Ground-state bootstrap of coupled anharmonic modes

On the whole of ℝ³, with ħ = 1, H = ½(p_x² + p_y² + p_z²) + V and
  V = x⁴ − 0.5y² + y⁴ + z⁴ − 0.5x²z² − 0.1xyz − 2xz.
Bound the ground energy E₀ on both sides.

Bounds, including derived ones, are rounded outwards (lower ones down, upper ones up). Widths, growth factors and percentages come from the printed numbers, and keep two significant digits.

The ground state is invariant under (x, z) → (−x, −z) and (x, z) → (z, x). The partial derivatives of V are
  V_x = 4x³ − xz² − 0.1yz − 2z
  V_y = 4y³ − 0.1xz − y
  V_z = −x²z + 4z³ − 0.1xy − 2x
Stationarity, ⟨[H, O]⟩ = 0, gives
  O = xp_x: ⟨p_x²⟩ = 4⟨x⁴⟩ − ⟨x²z²⟩ − 0.1⟨xyz⟩ − 2⟨xz⟩
  O = yp_y: ⟨p_y²⟩ = 4⟨y⁴⟩ − 0.1⟨xyz⟩ − ⟨y²⟩
  O = p_y: 4⟨y³⟩ − 0.1⟨xz⟩ − ⟨y⟩ = 0
So E₀ = ⟨ε⟩, with ε = 3x⁴ − 1.5x²z² + 3y⁴ + 3z⁴ − 0.25xyz − 4xz − y².

Every state has ⟨O†O⟩ ≥ 0, and the ground state also has ⟨O†[H, O]⟩ ≥ 0, as O cannot lower its energy. For O = ∂_x + W, with a polynomial W, these are ⟨P⟩ ≥ 0 and ⟨N⟩ ≥ 0, where
  P = xV_x + W² − W_x, N = ½V_xx − 2WV_x + 0.5|∇W|², and likewise in the other variables.

From below:
  O = ∂_x + 1.2x − 0.8z: P₁ = 4x⁴ − x²z² − 0.1xyz + 1.44x² − 3.92xz + 0.64z² − 1.2
  O = ∂_y + y: P₂ = 4y⁴ − 0.1xyz − 1
  O = ∂_z − 0.8x + 1.2z: P₃ = −x²z² + 4z⁴ − 0.1xyz + 0.64x² − 3.92xz + 1.44z² − 1.2
  ε − 0.5P₁ − 0.5P₂ − 0.5P₃ = x⁴ − 0.5x²z² + y⁴ + z⁴ − 0.1xyz − 1.04x² − 0.08xz − y² − 1.04z² + 1.7
This equals 0.6 + Σ vᵀGv, where the positive pivots of G's Gaussian elimination show that it is a sum of squares:
  v = (z², y², xz, x², 1), G = [1, −0.036, 0, −0.28, −0.52; −0.036, 1, 0, 0, −0.5; 0, 0, 0.06, 0, −0.04; −0.28, 0, 0, 1, −0.539; −0.52, −0.5, −0.04, −0.539, 1.1], pivots ≈ 1.0, 1.0, 0.060, 0.92, 0.017
  v = (yz, x), G = [0.072, −0.05; −0.05, 0.038], pivots ≈ 0.072, 0.0033
Hence E₀ ≥ 0.6.

From above:
  O = ∂_x + 3.1x − 0.3z: N₄ = −24.8x⁴ + 2.4x³z + 6.2x²z² − 0.6xz³ + 0.62xyz − 0.06yz² + 6x² + 12.4xz − 1.7z² + 4.85
  O = ∂_y + 2.8y: N₅ = −22.4y⁴ + 0.56xyz + 11.6y² + 3.42
  O = ∂_z − 0.3x + 3.1z: N₆ = −0.6x³z + 6.2x²z² + 2.4xz³ − 24.8z⁴ − 0.06x²y + 0.62xyz − 1.7x² + 12.4xz + 6z² + 4.85
  −ε − 0.15N₄ − 0.16N₅ − 0.15N₆ = 0.72x⁴ − 0.27x³z − 0.36x²z² − 0.27xz³ + 0.584y⁴ + 0.72z⁴ + 0.009x²y − 0.0256xyz + 0.009yz² − 0.645x² + 0.28xz − 0.856y² − 0.645z² − 2.0022
This equals −2.84 + Σ vᵀGv:
  v = (z², y², xz, x², 1), G = [0.72, −0.0125, −0.135, −0.23, −0.3325; −0.0125, 0.584, 0.021, −0.0125, −0.428; −0.135, 0.021, 0.1, −0.135, 0.157; −0.23, −0.0125, −0.135, 0.72, −0.3325; −0.3325, −0.428, 0.157, −0.3325, 0.8378], pivots ≈ 0.72, 0.58, 0.074, 0.22, 0.038
  v = (yz, xy, z, x), G = [0.025, −0.021, 0.0045, −0.0064; −0.021, 0.025, −0.0064, 0.0045; 0.0045, −0.0064, 0.02, −0.017; −0.0064, 0.0045, −0.017, 0.02], pivots ≈ 0.025, 0.0074, 0.018, 0.0040
Hence E₀ ≤ 2.84.

Give weight 1 to x, y and z and weight 2 to each momentum. Both conditions, for all O up to a total weight, and stationarity, for products of two such O, form a semidefinite program in the moments. Its least and greatest ⟨H⟩ bound E₀, and its duals are checked exactly. The width between the bounds is relative to the zero-point energy, E₀ − min V ≈ 2.44.

constraints | free moments | lower | upper | width | seconds
⟨V⟩ with position moments only | 13 | −0.7641 | none | — | 0.03
weight 2, without ⟨O†[H, O]⟩ ≥ 0 | 12 | 0.69 | none | — | 0.05
weight 2 (13 operators) | 17 | 0.69 | 2.75 | 0.84 | 0.07
weight 3 (32 operators) | 45 | 1.665 | 1.85 | 0.076 | 0.2
weight 4 (71 operators) | 85 | 1.67947 | 1.6841 | 0.0019 | 1
weight 5 (140 operators) | 165 | 1.67957517 | 1.679592 | 6.9×10⁻⁶ | 9

Trial states give E₀ ≤ 1.81 (Hartree product) and E₀ ≤ 1.67957568 (24 oscillator states a variable). The bootstrap's upper bound passes the first at weight 4.

With constraints left out at weight 4, each bound's distance from the opposite end of the best interval, [1.67957517, 1.67957568], grows by the factor in brackets:

restriction | lower | upper
momenta appear in no product | 1.653 (×250) | 2.62 (×210)
no O above weight 2 mixes three variables | 1.67946 (×1.1) | 1.6842 (×1.0)
⟨O†O⟩ only without momenta | 1.14 (×5100) | 2.01 (×73)
⟨O†[H, O]⟩ ≥ 0 only to weight 3, stationarity kept | 1.665 (×140) | 1.85 (×38)
⟨O†O⟩ only to weight 3 | 1.669 (×100) | 1.759 (×18)

The same constraints bound other means. The further columns are uncertified.

mean of | certified at weight 4 | a loose optimum at weight 2, without ⟨O†[H, O]⟩ ≥ 0 | Hartree product state
y | [0.0053, 0.0071] | 0.0096 | 0 within 10⁻⁴
x² | [0.3555, 0.3582] | 0.7245 | 0.30
y² | [0.3256, 0.3278] | 0.50 | 0.33
x²y² | [0.1153, 0.1182] | 0.36 | 0.098
xz | [0.1408, 0.1438] | 0.48 | 0 within 10⁻⁴
x⁴ | [0.3265, 0.3291] | 0.5249 | 0.24
p_x² | [0.8709, 0.8744] | 0.61 | 0.86

The loose optimum has ⟨x⁴⟩/⟨x²⟩² = 1.00, as if |x| took a single value, while the true ratio is in [2.544, 2.605]. O = x + z + 0.01xy + 0.01yz − 0.08x³ − 0.05x²z − 0.05xz² − 0.08z³ has zero mean, ⟨O[H, O]⟩ ≤ 0.798 and ⟨O²⟩ ≥ 0.8056, so E₁ − E₀ ≤ 0.991 (diagonalization gives 0.979). A Gaussian with variances 0.28, 0.31 and 0.28 gives E₀ ≤ 1.861, above the best upper bound by 7.4% of the zero-point energy.